Ground-state bootstrap of coupled anharmonic modes

On the whole of ℝ², with ħ = 1, H = 0.5p_x² + 0.25p_y² + V and
  V = x² + 0.25x⁴ + 0.5y⁴ − 0.1x²y² + 0.25xy² + 2y.
Bound the ground energy E₀ on both sides.

Bounds, including derived ones, are rounded outwards (lower ones down, upper ones up). Widths, growth factors and percentages come from the printed numbers, and keep two significant digits.

The partial derivatives of V are
  V_x = x³ − 0.2xy² + 0.25y² + 2x
  V_y = −0.2x²y + 2y³ + 0.5xy + 2
Stationarity, ⟨[H, O]⟩ = 0, gives
  O = xp_x: ⟨p_x²⟩ = ⟨x⁴⟩ − 0.2⟨x²y²⟩ + 0.25⟨xy²⟩ + 2⟨x²⟩
  O = yp_y: ⟨p_y²⟩ = −0.4⟨x²y²⟩ + 4⟨y⁴⟩ + ⟨xy²⟩ + 4⟨y⟩
  O = p_x: ⟨x³⟩ − 0.2⟨xy²⟩ + 0.25⟨y²⟩ + 2⟨x⟩ = 0
  O = p_y: −0.2⟨x²y⟩ + 2⟨y³⟩ + 0.5⟨xy⟩ + 2 = 0
So E₀ = ⟨ε⟩, with ε = 0.75x⁴ − 0.3x²y² + 1.5y⁴ + 0.625xy² + 2x² + 3y.

Every state has ⟨O†O⟩ ≥ 0, and the ground state also has ⟨O†[H, O]⟩ ≥ 0, as O cannot lower its energy. For O = ∂_x + W, with a polynomial W, these are ⟨P⟩ ≥ 0 and ⟨N⟩ ≥ 0, where
  P = xV_x + W² − W_x, N = ½V_xx − 2WV_x + 0.5W_x² + 0.25W_y², and likewise in the other variables, with their own ⟨p²⟩ from above as the first term of P.

From below:
  O = ∂_x + 0.07 + 1.5x + 0.06y − 0.05x² + 0.12y²: P₁ = 1.0025x⁴ − 0.212x²y² + 0.0144y⁴ − 0.15x³ − 0.006x²y + 0.61xy² + 0.0144y³ + 4.243x² + 0.18xy + 0.0204y² + 0.31x + 0.0084y − 1.4951
  O = ∂_y + 1.9 − 0.13x + 1.1y + 0.11x² − 1.1y²: P₂ = 0.0121x⁴ − 0.642x²y² + 5.21y⁴ − 0.0286x³ + 0.242x²y + 1.286xy² − 2.42y³ + 0.4349x² − 0.286xy − 2.97y² − 0.494x + 10.38y + 2.51
  ε − 0.492P₁ − 0.253P₂ − 0.006V_x + 0.001V_y = 0.2537087x⁴ − 0.03327x²y² + 0.1747852y⁴ + 0.0750358x³ − 0.058474x²y + 0.000722xy² + 0.6071752y³ − 0.1975857x² − 0.015702xy + 0.7398732y² − 0.039538x + 0.3697272y + 0.1025592
This equals −0.005 + vᵀGv, where the positive pivots of G's Gaussian elimination show that it is a sum of squares:
  v = (y², x², y, x, 1), G = [0.1747852, −0.016635, 0.3035876, 0.000361, 0.0997; −0.016635, 0.2537087, −0.029237, 0.0375179, −0.106; 0.3035876, −0.029237, 0.5404732, −0.007851, 0.1848636; 0.000361, 0.0375179, −0.007851, 0.0144143, −0.019769; 0.0997, −0.106, 0.1848636, −0.019769, 0.1075592], pivots ≈ 0.17, 0.25, 0.013, 0.0034, 0.0026
Hence E₀ ≥ −0.005.

From above:
  O = ∂_x + 1.7x: N₃ = −3.4x⁴ + 0.68x²y² − 0.85xy² − 5.3x² − 0.1y² + 2.445
  O = ∂_y + 3.5y: N₄ = 1.4x²y² − 14y⁴ − 3.5xy² − 0.1x² + 3y² + 0.25x − 14y + 3.0625
  −ε − 0.34N₃ − 0.18N₄ + 0.02V_x + 0.65V_y = 0.406x⁴ − 0.1832x²y² + 1.02y⁴ + 0.02x³ − 0.13x²y + 0.29xy² + 1.3y³ − 0.18x² + 0.325xy − 0.501y² − 0.005x − 0.48y − 0.08255
This equals −0.46 + vᵀGv:
  v = (y², xy, x², y, x, 1), G = [1.02, 0, −0.126, 0.65, 0.0974, −0.481; 0, 0.0688, 0, 0.0476, 0.0673, 0.0521; −0.126, 0, 0.406, −0.1323, 0.01, −0.132; 0.65, 0.0476, −0.1323, 0.461, 0.1104, −0.24; 0.0974, 0.0673, 0.01, 0.1104, 0.084, −0.0025; −0.481, 0.0521, −0.132, −0.24, −0.0025, 0.37745], pivots ≈ 1.0, 0.069, 0.39, 0.0069, 0.0044, 0.014
Hence E₀ ≤ 0.46.

Give weight 1 to x and y and weight 2 to each momentum. Both conditions, for all O up to a total weight, and stationarity, for products of two such O, form a semidefinite program in the moments. Its least and greatest ⟨H⟩ bound E₀, and its duals are checked exactly. The width between the bounds is relative to the zero-point energy, E₀ − min V ≈ 1.58.

constraints | free moments | lower | upper | width | seconds
⟨V⟩ with position moments only | 14 | −1.5178 | none | — | 0.01
weight 2, without ⟨O†[H, O]⟩ ≥ 0 | 11 | 0.004 | none | — | 0.02
weight 2 (8 operators) | 17 | 0.004 | 0.25 | 0.16 | 0.02
weight 3 (16 operators) | 35 | 0.06535 | 0.0696 | 0.0027 | 0.07
weight 4 (30 operators) | 52 | 0.0662728 | 0.066324 | 3.2×10⁻⁵ | 0.3
weight 5 (50 operators) | 85 | 0.06627727 | 0.06627730 | 1.9×10⁻⁸ | 2

Trial states give E₀ ≤ 0.0696 (Hartree product) and E₀ ≤ 0.06627729 (44 oscillator states a variable). The bootstrap's upper bound passes the first at weight 4.

With constraints left out at weight 3, each bound's distance from the opposite end of the best interval, [0.06627727, 0.06627729], grows by the factor in brackets:

restriction | lower | upper
no O above weight 2 mixes variables | 0.0629 (×3.6) | 0.0720 (×1.7)
⟨O†O⟩ only without momenta | −0.59 (×710) | 0.147 (×24)
⟨O†[H, O]⟩ ≥ 0 only to weight 2, stationarity kept | 0.004 (×67) | 0.25 (×55)
⟨O†O⟩ only to weight 2 | 0.004 (×67) | 0.19 (×37)
no O of weight 3 acts on x | 0.015 (×55) | 0.143 (×23)

The same constraints bound other means. The further columns are uncertified.

mean of | certified at weight 3 | a loose optimum at weight 2, without ⟨O†[H, O]⟩ ≥ 0 | Hartree product state
x | [−0.0873, −0.0850] | −0.081 | −0.084
y | [−0.8624, −0.8608] | −0.86 | −0.86
x² | [0.3109, 0.3137] | 0.35 | 0.31
y² | [0.9072, 0.9091] | 0.90 | 0.91
xy | [0.0865, 0.0889] | 0.086 | 0.073
x⁴ | [0.2798, 0.2888] | 0.13 | 0.28
p_x² | [0.8232, 0.8275] | 0.74 | 0.82

The variance of x is at least 0.303, so the dipole sum rule makes its polarizability at least 4 × 0.303² ≥ 0.367. A Gaussian with variances 0.3 and 0.15, centred at (−0.08, −0.86), gives E₀ ≤ 0.0852, above the best upper bound by 1.2% of the zero-point energy. The harmonic approximation min V + ½Σω, with min V ≈ −1.5177 and ω ≈ 1.316, 1.777, gives 0.0288, which is provably too low.